A particle in a polyiamond of 18 triangles

·· ·· ·· ▲A ▼B ··
·· ·· ▲C ▼D ▲E ▼F
▼G ▲H ▼I ▲J ▼K ▲L
▲M ▼N ▲O ▼P ▲Q ▼R

These equilateral triangles of side 1 are joined along their common edges. Bound the lowest eigenvalue λ₁ of the continuum −∇² with hard walls. How much must be known about the higher levels?

Bounds are rounded outwards (lower ones down, upper ones up), and the tabulated levels μ are rounded down and Ritz values up. Gaps come from the printed bounds.

The area is 9√3/2, so Faber–Krahn gives λ₁ ≥ 2.331. Along the three lattice directions, chord lengths ℓ are at most (4, 3, 3) in I; (3, 3, 3) in J, K and P; (4, 3, 2) in C, D, H and N. Each chord costs at least π²/ℓ², |∇ψ|² is 2/3 of the three squared derivatives' sum, and no triangle, listed or not, has a smaller Σ1/ℓ² than the first, so λ₁ ≥ (2π²/3)(1/16 + 1/9 + 1/9) ≥ 1.873.

Crouzeix–Raviart functions are linear on each triangle and match only at edge midpoints. Their lowest level μ obeys μu = 16u − 4s, where s sums u over the other edges of an edge's two triangles. By Collatz–Wielandt, the largest s/u for any positive u on the 20 inner edges bounds μ from below:

edge | u | s | s/u ≤
AB | 11 | 35 | 3.182
AD | 35 | 11 + 47 + 58 = 116 | 3.315
CD | 47 | 35 + 65 + 58 = 158 | 3.362
CI | 65 | 47 + 76 + 95 = 218 | 3.354
DE | 58 | 35 + 47 + 39 + 73 = 194 | 3.345
EF | 39 | 58 + 73 = 131 | 3.359
EK | 73 | 58 + 39 + 92 + 56 = 245 | 3.357
GH | 39 | 76 + 55 = 131 | 3.359
HI | 76 | 65 + 39 + 55 + 95 = 254 | 3.343
HN | 55 | 39 + 76 + 29 + 41 = 185 | 3.364
IJ | 95 | 65 + 76 + 92 + 85 = 318 | 3.348
JK | 92 | 73 + 95 + 85 + 56 = 309 | 3.359
JP | 85 | 95 + 92 + 52 + 47 = 286 | 3.365
KL | 56 | 73 + 92 + 23 = 188 | 3.358
LR | 23 | 56 + 21 = 77 | 3.348
MN | 29 | 55 + 41 = 96 | 3.311
NO | 41 | 55 + 29 + 52 = 136 | 3.318
OP | 52 | 85 + 41 + 47 = 173 | 3.327
PQ | 47 | 85 + 52 + 21 = 158 | 3.362
QR | 21 | 23 + 47 = 70 | 3.334

So μ ≥ 16 − 4×286/85 = 216/85, from JP. Liu's bound 1/λ₁ ≤ 1/μ + (0.1893h)² allows for what such functions miss on triangles of side h. With h = 1 it gives λ₁ ≥ 2.329. From above, take a continuous piecewise linear ψ with these values on the lattice with h = 1/2, where dots lie on the wall:

                 ·   ·   ·
               ·   1   ·
             ·   4   ·   ·   ·
           ·   9  10   5   ·
 ·   ·   ·  12  17  13   ·
   ·   5  13  20  20  11   ·
     ·  10  17  19  15   7   ·
   ·   4   8  11  11   7   ·
 ·   ·   ·   ·   ·   ·   ·

With Σψ² = 3335 and Σψψ′ = 8119 over neighbouring pairs, λ₁ ≤ 32(10005 − 8119)/(10005 + 8119) ≤ 3.330. On finer meshes, the same two methods give:

h | edges | μ | lower | upper | gap/upper | time
1/2 | 94 | 2.907 | 2.833 | 3.322 | 15% | 6 ms
1/4 | 404 | 3.0087 | 2.988 | 3.139 | 4.8% | 10 ms
1/8 | 1672 | 3.0428 | 3.037 | 3.086 | 1.6% | 30 ms
1/16 | 6800 | 3.0545 | 3.053 | 3.070 | 0.55% | 0.2 s (also bounding λ₂ to λ₅)

The finest mesh also proves λ₂ ≥ ρ = 6.67. For a normalized trial state u of energy Λ < ρ and a field σ with div σ = −Λu, let η² = ∫|σ − ∇u|². Lehmann–Goerisch gives 1/λ₁ ≤ 1/Λ + ρη²/(Λ²(ρ − Λ)).

degree | triangles | η² | lower | upper Λ | gap/upper | time
2 | 72 | 0.025 | 3.034 | 3.080 | 1.5% | 8 ms
4 | 72 | 0.00508 | 3.0550 | 3.0644 | 0.31% | 10 ms
2 | 152, graded | 0.0048 | 3.0567 | 3.06563 | 0.29% | 10 ms
4 | 232, graded | 2.6×10⁻⁵ | 3.061133 | 3.061182 | 0.0016% | 20 ms

Keep degree 4 without grading, whose lowest Ritz values are 3.0644, 6.719, 7.705 and 12.24. With n states, ρ must bound level n + 1 and exceed the n-th of these.

n | source of ρ | ρ | λ₁ ≥ | gap/3.0644
1 | two equal discs (Krahn–Szegő) | 4.66 | 3.049 | 0.50%
1 | h = 1/2 | 5.81 | 3.053 | 0.37%
1 | h = 1/4 | 6.42 | 3.0547 | 0.32%
1 | h = 1/16 | 6.67 | 3.0550 | 0.31%
2 | h = 1/16 | 7.67 | 3.0559 | 0.28%
4 | h = 1/16 | 13.0 | 3.0576 | 0.22%